Partition function of an Ising antiferromagnet on a small-world ring

Spins σ = ±1 on sites a to k have H = −ΣJσσ′ over 21 bonds.
J = −1: ab, ac, ag, ak, bc, bf, bh, bi, bj, cd, ck, de, dh, ef, eg, eh, fg, gh, hi, ij, jk
Bound ln Z at kT = 2.

Bounds are rounded outwards (lower ones down, upper ones up), and the gaps between them come from the printed numbers.

As a trial state, keep only the tree ag, bc, bf, bh, ck, dh, ef, gh, ij, jk. Correlations multiply along it, with t = tanh(1/2) = 0.4621, so the other bonds' J⟨σσ⟩ are: ab via gh, t³; ac via ghb, −t⁴; ak via ghbc, t⁵; bi via ckj, −t⁴; bj via ck, t³; cd via bh, t³; de via hbf, −t⁴; eg via fbh, −t⁴; eh via fb, t³; fg via bh, t³; hi via bckj, t⁵. Gibbs–Bogoliubov adds (5t³ − 4t⁴ + 2t⁵)/T to 11 ln 2 + 10 ln cosh(1/2), so ln Z ≥ 9.002. Retuning the tree's correlations gives 9.137, with bh moving most, to −0.80.

If a random tree contains each bond with probability ρ, then H is the mean of tree models with couplings J/ρ, and convexity bounds ln Z from above. With the three trees
ab, ac, ak, bh, bi, dh, eg, fg, gh, jk
ac, ag, bf, bj, cd, ck, de, ef, eh, ij
ag, ak, bc, bi, dh, ef, eh, fg, hi, ij
equally likely, ln Z ≤ 11 ln 2 + 4 ln cosh(3/2) + 6 ln cosh(3/4) ≤ 12.596. Over all 45,697 spanning trees, ρ is the effective resistance: it runs from about 0.38 on bh to about 0.59 on jk. The unrounded values give 12.377.

Any n sites can hold Σρ ≤ n − 1, and within that limit the best ρ evens out |J|/ρ. The densest part is the whole graph, with Σ|J| = 21 for ten tree bonds. So ln Z ≤ 11 ln 2 + 10 ln cosh(21/20) ≤ 12.349, whatever the signs.

Splitting Z by the relative signs of some spins merges them into one, which feels the sum of their fields. Each line bounds one branch's ln Z with its own best ρ, after any constant ΣJσσ′/T among the merged spins.
a = c: field −2b − d − g − 2k; −1/2 + 10 ln 2 + 9 ln cosh(10/9) ≤ 11.120
a = −c: field d − g; 1/2 + 10 ln 2 + 8 ln cosh(15/16) + ln cosh(1/2) ≤ 10.648
a = c = h: field −3b − 2d − e − 2g − i − 2k; −1/2 + 9 ln 2 + ln cosh(3/2) + 4 ln cosh(5/4) + 3 ln cosh(7/6) ≤ 10.83496
a = c = −h: field −b + e + i − 2k; −1/2 + 9 ln 2 + 4 ln cosh(1) + 3 ln cosh(5/6) + ln cosh(1/2) ≤ 8.53315
a = −c = h: field −b − e − 2g − i; 1/2 + 9 ln 2 + 6 ln cosh(1) + 2 ln cosh(1/2) ≤ 9.58124
a = −c = −h: field b + 2d + e + i; 1/2 + 9 ln 2 + 2 ln cosh(1) + 5 ln cosh(9/10) + ln cosh(1/2) ≤ 9.52516
a = c = h = e: field −3b − 3d − f − 3g − i − 2k; −1 + 8 ln 2 + 4 ln cosh(3/2) + 3 ln cosh(7/6) ≤ 9.66516
a = c = h = −e: field −3b − d + f − g − i − 2k; 8 ln 2 + ln cosh(3/2) + 3 ln cosh(7/6) + 2 ln cosh(1) + ln cosh(1/2) ≤ 9.08652
a = c = −h = e: field −b − d − f − g + i − 2k; 8 ln 2 + 6 ln cosh(1) + ln cosh(1/2) ≤ 8.26798
a = c = −h = −e: field −b + d + f + g + i − 2k; −1 + 8 ln 2 + 6 ln cosh(1) + ln cosh(1/2) ≤ 7.26798
a = −c = h = e: field −b − d − f − 3g − i; 8 ln 2 + ln cosh(3/2) + 4 ln cosh(1) + 2 ln cosh(1/2) ≤ 8.37597
a = −c = h = −e: field −b + d + f − g − i; 1 + 8 ln 2 + 5 ln cosh(9/10) + 2 ln cosh(1/2) ≤ 8.58456
a = −c = −h = e: field b + d − f − g + i; 1 + 8 ln 2 + 5 ln cosh(9/10) + 2 ln cosh(1/2) ≤ 8.58456
a = −c = −h = −e: field b + 3d + f + g + i; 8 ln 2 + ln cosh(3/2) + 5 ln cosh(9/10) + ln cosh(1/2) ≤ 8.31989
The table sums Z over these branches and those of further splits, giving each its own retuned tree for the lower bound. The spins are picked greedily for the upper bound, in an untimed search. Gaps are relative to ln Z − 11 ln 2, which by enumeration is 2.101.
spins merged | ln Z ≥ | ln Z ≤ | gap | time
ac | 9.392 | 11.605 | 105% | 0.1 s
ach | 9.531 | 11.339 | 86% | 0.2 s
ache | 9.604 | 10.801 | 57% | 0.2 s
acheb | 9.685 | 10.018 | 16% | 0.4 s
achebj | 9.708 | 9.846 | 6.6% | 0.3 s
achebjf | 9.725 | 9.726 | 0.048% | 0.1 s

Of seven rings of 3 bonds, all are frustrated; of eleven rings of 4 bonds, none is frustrated. Enumeration gives the levels −13 (×4), −11 (×10), −9 (×28), −7 (×116), … and ln Z = 9.726. Bethe's choice ρ = 1 gives 10.147, which the bounds already show to be too high. At other temperatures, without branching, ln Z is bounded as follows.
T | tree ≥ | exact | reweighted ≤
8 | 7.70 | 7.78 | 7.97
4 | 7.95 | 8.20 | 8.95
1 | 14.60 | 14.83 | 21.85
1/2 | 27.40 | 27.43 | 42.70